Quantum bond vibrations in a C₁₈H₁₄ skeleton with two five-membered rings and one six-membered ring

In a Su–Schrieffer–Heeger model without Coulomb terms, 18 π electrons in all, each of spin ½, move on 18 carbon atoms, bonded along 1–2–3–4–5–6–7–8–9–10–11–12–13–14–15–16–17–12, 5–18–8, 9–13. The one-electron matrix h has −t on each of the 20 bonds, and each t is the coordinate of its own untruncated oscillator, with the potential (t − 1)²/κ and the quantum ω. In units of an unstrained bond's hopping, κ = 1 and ω = 0.1. Enclose the ground energy E, counted from the free oscillators' zero-point energy.

Bounds are rounded outwards (lower ones down, upper ones up), and both terms of a bond's energy are rounded so as to lower it. The tables' gaps come from the printed numbers.

At t = 1, det(x + h) = (x − 1)(x¹⁷ + x¹⁶ − 19x¹⁵ − 19x¹⁴ + 144x¹³ + 140x¹² − 563x¹¹ − 513x¹⁰ + 1231x⁹ + 995x⁸ − 1531x⁷ − 995x⁶ + 1060x⁵ + 452x⁴ − 381x³ − 63x² + 54x − 4). The occupied Hückel levels are −2.455, −2.160, −1.713, −1.523, −1.265, −1.000, −0.758, −0.644, −0.392, which before rounding give −23.817. A Lewis structure that doubles 1–2, 3–4, 5–18, 6–7, 8–9, 10–11, 12–17, 13–14, 15–16, at t = 2, gives E ≤ −9·3 = −27.

At any geometry the electrons' energy is at least −tr|X|, with X = h − μ, and tr|X| ≤ tr(A + XA⁻¹X)/2 for every matrix A > 0. That is quadratic in the t's, so H lies above a set of softened harmonic oscillators. For μ = 0 and a diagonal A, each atom adds −A/2. A bond gains −ct², with c the mean of 1/A on its two atoms, and its ground energy is −c/(1 − κc) + (ω/2)(√(1 − κc) − 1).
A = 2.5, as in McClelland's bound, gives E ≥ −18·1.25 − 20(0.6667 + 0.0113) = −36.06. Better, take A = 1.9 on the one atom with one bond, 2.4 on the twelve atoms with two bonds and 2.8 on the five atoms with three bonds:
one bond of type 1–2: c = 215/456, 1 − κc = 241/456, energy −0.8922 − 0.0137
seven bonds of type 2–2: c = 5/12, 1 − κc = 7/12, energy −0.7143 − 0.0119
nine bonds of type 2–3: c = 65/168, 1 − κc = 103/168, energy −0.6311 − 0.0109
three bonds of type 3–3: c = 5/14, 1 − κc = 9/14, energy −0.5556 − 0.01
So E ≥ −(1·1.9 + 12·2.4 + 5·2.8)/2 − 1·0.9059 − 7·0.7262 − 9·0.642 − 3·0.5656 = −35.8141.

From above, relaxing the bonds to t = 1 + κp, with p the bond order, moves the levels to −3.80, −3.39, −2.79, −2.50, −2.00, −1.68, −1.37, −1.22, −0.89, at an elastic cost of 7.831. From the unrounded levels, that determinant gives E ≤ −31.449, and mixing in states with one phonon and one electron–hole pair gives E ≤ −31.529 (30 ms). The unrounded levels' HOMO–LUMO gap goes from 0.305 to 1.095. The tables give upper minus lower bound relative to the upper bound's gain over Hückel, here 7.712. The choice A = |X|, with μ at the Fermi level, makes the inequality exact at one geometry. At the relaxed one its diagonal is 1.80, 2.29, 2.11, 2.14, 2.39, 2.10, 2.10, 2.36, 2.28, 2.14, 2.07, 2.42, 2.41, 2.16, 2.20, 2.19, 2.16, 1.98. The first two rows are worked above, and each later bound is a separate certificate with a full matrix A.
A | E ≥ | gap
a number | −36.06 | 59%
by number of bonds | −35.8141 | 56%
|X| with every t ≈ 1.59 | no bound: the oscillators are unstable | undefined
|X| at the relaxed geometry | −31.889 | 4.7%
optimized (60 ms) | −31.868 | 4.4%

At the relaxed geometry the comparison potential touches the true one and is convex, so for classical nuclei that geometry is the global minimum (to 10⁻⁶ in energy). The optimized A leaves frequencies of 0.29 to 0.80 times ω. Against the determinant it loses 0.419, 3.3% of that in the potential's minimum and 96.7% in zero-point energy, while the phonon admixture gains 0.080. Uncertified:
bonds | Hückel p | relaxed t | mean t in the lower bound
1–2 | 0.85 | 1.93 | 1.91
2–3 | 0.50 | 1.36 | 1.38
3–4 | 0.75 | 1.87 | 1.83
4–5 | 0.50 | 1.38 | 1.41
5–6 | 0.43 | 1.34 | 1.38
5–18 | 0.66 | 1.79 | 1.71
6–7 | 0.81 | 1.87 | 1.83
7–8 | 0.44 | 1.35 | 1.38
8–9 | 0.60 | 1.74 | 1.65
8–18 | 0.53 | 1.42 | 1.47
9–10 | 0.50 | 1.38 | 1.42
9–13 | 0.39 | 1.33 | 1.36
10–11 | 0.77 | 1.87 | 1.82
11–12 | 0.42 | 1.33 | 1.36
12–13 | 0.55 | 1.58 | 1.55
12–17 | 0.63 | 1.65 | 1.63
13–14 | 0.64 | 1.65 | 1.63
14–15, 16–17 | 0.64 | 1.65 | 1.65
15–16 | 0.67 | 1.67 | 1.65

one change | range of relaxed t | E ≥, relaxed A | E ≥, optimized A | E ≤ | gap
ω = 0.03 | as above | −31.582 | −31.579 | −31.474 | 1.4%
ω = 0.3 | as above | −32.768 | −32.634 | −31.668 | 12%
ω = 0.5 | as above | −33.647 | −33.334 | −31.785 | 19%
ω = 1 | as above | −35.844 | −34.910 | −32.021 | 35%
κ = 0.1 | 1.04 to 1.09 | −24.632 | −24.631 | −24.576 | 7.2%
κ = 0.2 | 1.08 to 1.17 | −25.443 | −25.439 | −25.337 | 6.7%
κ = 0.3 | 1.11 to 1.26 | −26.251 | −26.243 | −26.101 | 6.2%
κ = 1.2 | 1.38 to 2.13 | unstable | −33.486 | −33.110 | 4.0%
κ = 1.5 | 1.44 to 2.43 | unstable | −35.929 | −35.505 | 3.6%